Temple's inequality by Wick ordering in three dimensions

(a) A particle in three dimensions has H = −∇² + V with V = x⁴/2 + x²y²/10 + y⁴/2 + y²z²/2 + z⁴/10 + x² + y² + z² (ħ²/2m = 1). E₀ is its lowest energy. Enclose E₀ from the mean and variance of H in a Gaussian.
(b) As in (a), with V = x⁴/2 + x²y²/10 + y⁴/2 + y²z²/2 + z⁴ + x² + y² + z².

Bounds are rounded outwards (lower ones down, upper ones up), and energy variances are rounded up. Gaps and percentages come from the rounded numbers as printed.

(a) The ground state is unchanged by every reversal of coordinates that keeps V; let E₁ be the next such level. With V₀ = 16x²/9 + 25y²/9 + 16z²/9,
  V − V₀ = (1/2)(x² + y²/10 − 7/9)² + (99/200)(y² + 10z²/33 − 170/99)² + (3/55)(z² − 65/27)² + y²z²/5 − 505/243
V₀'s first such excited state is the one that grows as x² times its Gaussian, at 4/3 + 5/3 + 4/3 + 8/3 + 8/3 = 29/3, so E₁ ≥ 29/3 − 505/243 > 15/2 = ρ. If E₁ ≥ ρ, then (H − E₀)(H − ρ) ≥ 0, so a state of mean energy η < ρ and variance σ² gives Temple's bounds η − σ²/(ρ − η) ≤ E₀ ≤ η.

If a Gaussian φ² gives x the variance α, the Wick powers :x²: = x² − α, :x³: = x³ − 3αx and :x⁴: = x⁴ − 6αx² + 3α² are orthogonal, with ⟨(:xⁿ:)²⟩ = n!αⁿ. Mixed powers are their products. In them, the constant term of Hφ/φ is η and the rest gives σ².

Take φ = e^(−3x²/4 − 3y²/4 − z²/2), with variances (1/3, 1/3, 1/2). Then
  Hφ/φ = x⁴/2 + x²y²/10 + y⁴/2 + y²z²/2 + z⁴/10 − 5x²/4 − 5y²/4 + 4
    = (1/2):x⁴: + (1/10):x²y²: + (1/2):y⁴: + (1/2):y²z²: + (1/10):z⁴: − (13/60):x²: + (1/30):y²: + (7/15):z²: + 1321/360
  σ² = (1/2)²(8/27) + (1/10)²(4/81) + (1/2)²(8/27) + (1/2)²(1/9) + (1/10)²(3/2) + (13/60)²(2/9) + (1/30)²(2/9) + (7/15)²(1/2) ≤ 0.311
with 35% of that from :z²:. So η = 1321/360 and E₀ ≥ 1321/360 − 0.311/(15/2 − 1321/360) > 3.588.

Take φ = e^(−3x²/4 − 3y²/4 − 9z²/16), with variances (1/3, 1/3, 4/9). Then
  Hφ/φ = x⁴/2 + x²y²/10 + y⁴/2 + y²z²/2 + z⁴/10 − 5x²/4 − 5y²/4 − 17z²/64 + 33/8
    = (1/2):x⁴: + (1/10):x²y²: + (1/2):y⁴: + (1/2):y²z²: + (1/10):z⁴: − (13/60):x²: + (1/180):y²: + (161/960):z²: + 2629/720
  σ² = (1/2)²(8/27) + (1/10)²(4/81) + (1/2)²(8/27) + (1/2)²(64/729) + (1/10)²(2048/2187) + (13/60)²(2/9) + (1/180)²(2/9) + (161/960)²(32/81) ≤ 0.202
with 37% of that from :x⁴:. So η = 2629/720 and E₀ ≥ 2629/720 − 0.202/(15/2 − 2629/720) > 3.598.

So 3.598 ≤ E₀ ≤ 3.652, a gap of 1.5% of the zero-point energy. Numerically (uncertified) E₀ ≈ 3.6346. On the same scale the lower bounds 3.588 and 3.598 miss it by 1.3% and 1.0%, and the upper bounds 3.670 and 3.652 by 0.97% and 0.48%.

(b) With V₀ = 9x²/4 + 9y²/4 + 9z²/4,
  V − V₀ = (1/2)(x² + y²/10 − 5/4)² + (99/200)(y² + 50z²/99 − 25/22)² + (173/198)(z² − 135/346)² − 1075/692
V₀'s first such excited state is the one that grows as x² times its Gaussian, at 3/2 + 3/2 + 3/2 + 3 + 3 = 21/2, so E₁ ≥ 21/2 − 1075/692 > 89/10 = ρ.

Take φ = e^(−x² − y² − z²), with variances (1/4, 1/4, 1/4). Then
  Hφ/φ = x⁴/2 + x²y²/10 + y⁴/2 + y²z²/2 + z⁴ − 3x² − 3y² − 3z² + 6
    = (1/2):x⁴: + (1/10):x²y²: + (1/2):y⁴: + (1/2):y²z²: + :z⁴: − (89/40):x²: − (21/10):y²: − (11/8):z²: + 333/80
  σ² = (1/2)²(3/32) + (1/10)²(1/64) + (1/2)²(3/32) + (1/2)²(1/64) + (3/32) + (89/40)²(1/8) + (21/10)²(1/8) + (11/8)²(1/8) ≤ 1.56
with 40% of that from :x²:. So η = 333/80 and E₀ ≥ 333/80 − 1.56/(89/10 − 333/80) > 3.833.

Take φ = e^(−3x²/4 − 3y²/4 − 5z²/6), with variances (1/3, 1/3, 3/10). Then
  Hφ/φ = x⁴/2 + x²y²/10 + y⁴/2 + y²z²/2 + z⁴ − 5x²/4 − 5y²/4 − 16z²/9 + 14/3
    = (1/2):x⁴: + (1/10):x²y²: + (1/2):y⁴: + (1/2):y²z²: + :z⁴: − (13/60):x²: − (1/15):y²: + (17/90):z²: + 892/225
  σ² = (1/2)²(8/27) + (1/10)²(4/81) + (1/2)²(8/27) + (1/2)²(1/25) + (243/1250) + (13/60)²(2/9) + (1/15)²(2/9) + (17/90)²(9/50) ≤ 0.371
with 52% of that from :z⁴:. So η = 892/225 and E₀ ≥ 892/225 − 0.371/(89/10 − 892/225) > 3.889.

So 3.889 ≤ E₀ ≤ 3.965, a gap of 1.9% of the zero-point energy. Numerically (uncertified) E₀ ≈ 3.9403. On the same scale the lower bounds 3.833 and 3.889 miss it by 2.7% and 1.3%, and the upper bounds 4.163 and 3.965 by 5.7% and 0.63%.